Quantum bond vibrations in a C₃₀H₁₈ skeleton with seven six-membered rings

In a Su–Schrieffer–Heeger model without Coulomb terms, 30 π electrons in all, each of spin ½, move on 30 carbon atoms, bonded along 1–2–3–4–5–6–7–8–9–10–11–12–13–14–1, 4–13, 5–10, 6–30–29–28–27–7, 8–18–19–20–21–22–17–18, 9–15–16–17, 20–26–25–24–23–21. The one-electron matrix h has −t on each of the 36 bonds, and each t is the coordinate of its own untruncated oscillator, with the potential (t − 1)²/κ and the quantum ω. In units of an unstrained bond's hopping, κ = 0.6 and ω = 0.2. Enclose the ground energy E, counted from the free oscillators' zero-point energy.

Bounds are rounded outwards (lower ones down, upper ones up), and both terms of a bond's energy are rounded so as to lower it. The tables' gaps come from the printed numbers.

At t = 1, det(x + h) = (x − 1)(x + 1)(x² − 2)²(x²⁴ − 31x²² + 413x²⁰ − 3108x¹⁸ + 14616x¹⁶ − 44920x¹⁴ + 91786x¹² − 124574x¹⁰ + 110399x⁸ − 61583x⁶ + 20220x⁴ − 3440x² + 225). The occupied Hückel levels are −2.610, −2.378, −2.164, −1.978, −1.761, −1.485, −1.414, −1.414, −1.201, −1.137, −1.000, −0.899, −0.788, −0.553, −0.404, which before rounding give −42.371. A Lewis structure that doubles 1–14, 2–3, 4–13, 5–10, 6–30, 7–27, 8–9, 11–12, 15–16, 17–22, 18–19, 20–26, 21–23, 24–25, 28–29, at t = 1.6, gives E ≤ −15·2.6 = −39.

At any geometry the electrons' energy is at least −tr|X|, with X = h − μ, and tr|X| ≤ tr(A + XA⁻¹X)/2 for every matrix A > 0. That is quadratic in the t's, so H lies above a set of softened harmonic oscillators. For μ = 0 and a diagonal A, each atom adds −A/2. A bond gains −ct², with c the mean of 1/A on its two atoms, and its ground energy is −c/(1 − κc) + (ω/2)(√(1 − κc) − 1).
A = 2.2, as in McClelland's bound, gives E ≥ −30·1.1 − 36(0.625 + 0.0148) = −56.0328. Better, take A = 2 on the 18 atoms with two bonds and 2.4 on the twelve atoms with three bonds:
eleven bonds of type 2–2: c = 1/2, 1 − κc = 7/10, energy −0.7143 − 0.0164
14 bonds of type 2–3: c = 11/24, 1 − κc = 29/40, energy −0.6322 − 0.0149
eleven bonds of type 3–3: c = 5/12, 1 − κc = 3/4, energy −0.5556 − 0.0134
So E ≥ −(18·2 + 12·2.4)/2 − 11·0.7307 − 14·0.6471 − 11·0.569 = −55.7561.

From above, relaxing the bonds to t = 1 + κp, with p the bond order, moves the levels to −3.47, −3.19, −2.93, −2.69, −2.39, −2.02, −1.96, −1.92, −1.64, −1.51, −1.39, −1.23, −1.09, −0.81, −0.62, at an elastic cost of 7.697. From the unrounded levels, that determinant gives E ≤ −50.040, and mixing in states with one phonon and one electron–hole pair gives E ≤ −50.229 (80 ms). The unrounded levels' HOMO–LUMO gap goes from 0.807 to 1.235. The tables give upper minus lower bound relative to the upper bound's gain over Hückel, here 7.858. The choice A = |X|, with μ at the Fermi level, makes the inequality exact at one geometry. At the relaxed one its diagonal is 1.85, 1.85, 1.80, 2.11, 2.04, 2.11, 2.11, 2.03, 2.08, 2.09, 1.81, 1.79, 2.14, 1.80, 1.81, 1.78, 2.14, 2.11, 1.71, 2.14, 2.15, 1.70, 1.79, 1.85, 1.85, 1.79, 1.81, 1.85, 1.85, 1.81. The first two rows are worked above, and each later bound is a separate certificate with a full matrix A.
A | E ≥ | gap
a number | −56.0328 | 74%
by number of bonds | −55.7561 | 70%
|X| with every t ≈ 1.35 | −50.958 | 9.3%
|X| at the relaxed geometry | −50.830 | 7.6%
optimized (20 ms) | −50.815 | 7.5%

At the relaxed geometry the comparison potential touches the true one and is convex, so for classical nuclei that geometry is the global minimum (to 10⁻⁶ in energy). The optimized A leaves frequencies of 0.70 to 0.87 times ω. Against the determinant it loses 0.775, 1.8% of that in the potential's minimum and 98.2% in zero-point energy, while the phonon admixture gains 0.189. Uncertified:
bonds | Hückel p | relaxed t | mean t in the lower bound
1–2 | 0.61 | 1.36 | 1.35
1–14, 2–3 | 0.71 | 1.44 | 1.43
3–4 | 0.58 | 1.34 | 1.34
4–5 | 0.49 | 1.29 | 1.29
4–13 | 0.53 | 1.33 | 1.32
5–6, 7–8 | 0.47 | 1.27 | 1.27
5–10 | 0.59 | 1.37 | 1.36
6–7 | 0.54 | 1.34 | 1.33
6–30, 7–27 | 0.59 | 1.35 | 1.35
8–9 | 0.60 | 1.38 | 1.37
8–18 | 0.48 | 1.27 | 1.27
9–10 | 0.46 | 1.27 | 1.26
9–15, 12–13 | 0.53 | 1.30 | 1.30
10–11, 20–26, 21–23 | 0.54 | 1.31 | 1.31
11–12 | 0.75 | 1.47 | 1.45
13–14 | 0.57 | 1.34 | 1.33
15–16 | 0.76 | 1.48 | 1.46
16–17 | 0.51 | 1.29 | 1.29
17–18 | 0.49 | 1.30 | 1.29
17–22 | 0.62 | 1.38 | 1.37
18–19 | 0.63 | 1.39 | 1.38
19–20 | 0.59 | 1.36 | 1.35
20–21 | 0.49 | 1.30 | 1.30
21–22 | 0.60 | 1.36 | 1.35
23–24, 25–26 | 0.73 | 1.46 | 1.45
24–25 | 0.59 | 1.33 | 1.33
27–28, 29–30 | 0.70 | 1.43 | 1.42
28–29 | 0.62 | 1.37 | 1.36

one change | range of relaxed t | E ≥, relaxed A | E ≥, optimized A | E ≤ | gap
ω = 0.03 | as above | −50.160 | −50.159 | −50.072 | 1.1%
ω = 0.3 | as above | −51.225 | −51.192 | −50.309 | 11%
ω = 0.5 | as above | −52.014 | −51.928 | −50.450 | 18%
ω = 1 | as above | −53.986 | −53.682 | −50.727 | 35%
κ = 0.1 | 1.05 to 1.08 | −43.802 | −43.801 | −43.687 | 8.7%
κ = 0.2 | 1.09 to 1.15 | −45.222 | −45.220 | −44.999 | 8.4%
κ = 0.3 | 1.13 to 1.23 | −46.634 | −46.629 | −46.309 | 8.1%
κ = 1.2 | 1.51 to 1.99 | −59.113 | −59.078 | −58.062 | 6.5%
κ = 1.5 | 1.61 to 2.26 | −63.228 | −63.182 | −61.987 | 6.1%